Zero-point isotope shift between ²⁰⁸Pb⁷⁹Br and ²⁰⁸Pb⁸¹Br

The ²Π state of ²⁰⁸Pb⁷⁹Br, not rotating and with electron spin ignored, is modelled in cm⁻¹ on the whole line by

H = −0.497982 d²/dx² + V, V = 22630y² + 600y³ + 2000y⁴ − 400y⁵, y = 1 − e⁻ˣ < 1.

Here x = 1.3(r − 2.619) for a bond length r in Å, and the reduced mass 57.2097 u gives the kinetic coefficient K = 0.497982. V was fitted to CCSD(T)/def2-TZVPP energies from 2.41 to 2.96 Å (rms error 0.7 cm⁻¹ about its unrounded minimum) and made to keep a single well outside that range; the rounded numbers define H.

For ²⁰⁸Pb⁸¹Br (reduced mass 58.2524 u) V is the same and K = 0.489068. With E(K) the lowest eigenvalue, bound Δ = E(0.497982) − E(0.489068), and the rms spread of r in ²⁰⁸Pb⁷⁹Br. All claims are about this model, not about experiment.

Bounds, including derived ones and any figure marked "at least", are rounded outwards (lower ones down, upper ones up). Percentages of Δ come from the printed bounds, and ⟨V⟩ is the printed upper bound less the kinetic energy.

Sturm's theorem gives V ≥ 22586y², a Morse curve, so at each K used below

E(K) ≥ √(22586K) − K/4.

This is 105.929 for ²⁰⁸Pb⁷⁹Br and 104.978 for ²⁰⁸Pb⁸¹Br. The state exp(−px − be⁻ˣ) has kinetic energy Kp/2. For ²⁰⁸Pb⁷⁹Br, p = 212.82 and b = 213.3 give 52.990265 and ⟨V⟩ ≈ 53.078427, so E ≤ 106.068692, with energy variance 0.02666. For ²⁰⁸Pb⁸¹Br, p = 214.72 and b = 215.2 give 52.506340 and ⟨V⟩ ≈ 52.609527, so E ≤ 105.115867, with energy variance 0.02612. From V ≥ 22600y² − 1, the next levels are at least 316.1 and 313.2. Temple's inequality subtracts 0.02666/210.03 and 0.02612/208.08, leaving the lower bounds 106.068564 and 105.115740.

Subtracting gives 0.81 ≤ Δ ≤ 1.10 with the Morse bound. But H is linear in K, so E(K) is concave, and the slope Δ/0.008914 lies between those of chords reaching a distance h further out on either side, to fictitious masses. Errors in E are then multiplied by 0.008914/h, while curvature costs more as h grows. With h = 0.07, the Morse formula gives E(0.567982) ≥ 113.12 and E(0.419068) ≥ 97.183, so

(113.12 − 106.068692)/0.07 ≤ Δ/0.008914 ≤ (105.115867 − 97.183)/0.07, or 0.89 ≤ Δ ≤ 1.02.

The table repeats this with three grades of bound on E, each also calculated at the fictitious masses. The last multiplies the trial state by a sextic in y (5 ms per mass), which gives [106.0686487, 106.0686488] and [105.1158231, 105.1158232] for the two real ones.

Δ from | Morse | Temple | Temple, 7 functions
subtraction | [0.81, 1.10] | [0.95269, 0.95296] | [0.9528255, 0.9528257]
h = 0.2 | [0.86, 1.09] | [0.86, 1.09] | [0.86, 1.09]
h = 0.07 | [0.89, 1.02] | [0.917, 0.995] | [0.917, 0.995]
h = 0.02 | [0.87, 1.03] | [0.939, 0.968] | [0.939, 0.968]
h = 0.005 | [0.69, 1.21] | [0.945, 0.960] | [0.946, 0.960]
h = 0.001 | [−0.4, 2.2] | [0.946, 0.959] | [0.9480, 0.9577]

With the Morse bound, chords at h = 0.07 narrow the width from 30% of Δ to 14%. With Temple's, subtraction (0.028% of Δ) beats the best chords (1.4%, at h = 0.001). With 7 functions, subtraction (2.1×10⁻⁵% of Δ) beats the best chords (1.0%, at h = 0.001). The table's best ends give 0.9528255 ≤ Δ ≤ 0.9528257 cm⁻¹. The harmonic rule √22630·(√0.497982 − √0.489068) = 0.954410 is too high by at least 0.0015; less the Morse term 0.008914/4 it is 0.952182, too low by at least 0.00064.

The slope dE/dK is ⟨−d²/dx²⟩. Chords to K = 0.497982 ± 0.0005, with 11 functions, put it between 106.382 and 106.437, so Heisenberg's inequality gives Var x ≥ 1/(4·106.437). In the other direction, the sum rule Σₙ(Eₙ − E₀)|x₀ₙ|² = 0.497982 gives Var x ≤ 0.497982/(E₁ − E₀). From V ≥ 22600y² − 1, E₂ ≥ 526, and Lehmann's method with 10 functions proves E₁ − E₀ ≥ 211.487. Dividing by the scale 1.3 Å⁻¹, the rms spread of r in ²⁰⁸Pb⁷⁹Br lies in [3.7280, 3.7327] pm. A grid solution has 3.7306 pm, with 0.22% of the sum rule beyond n = 1 (both uncertified). The harmonic value 3.72541 pm is too low by at least 0.0025 pm.

Gaps and ratios use the printed bounds unless stated. Intermediate decimals and uncertified values are each rounded from full precision, but the Morse term is subtracted from the harmonic rule as printed.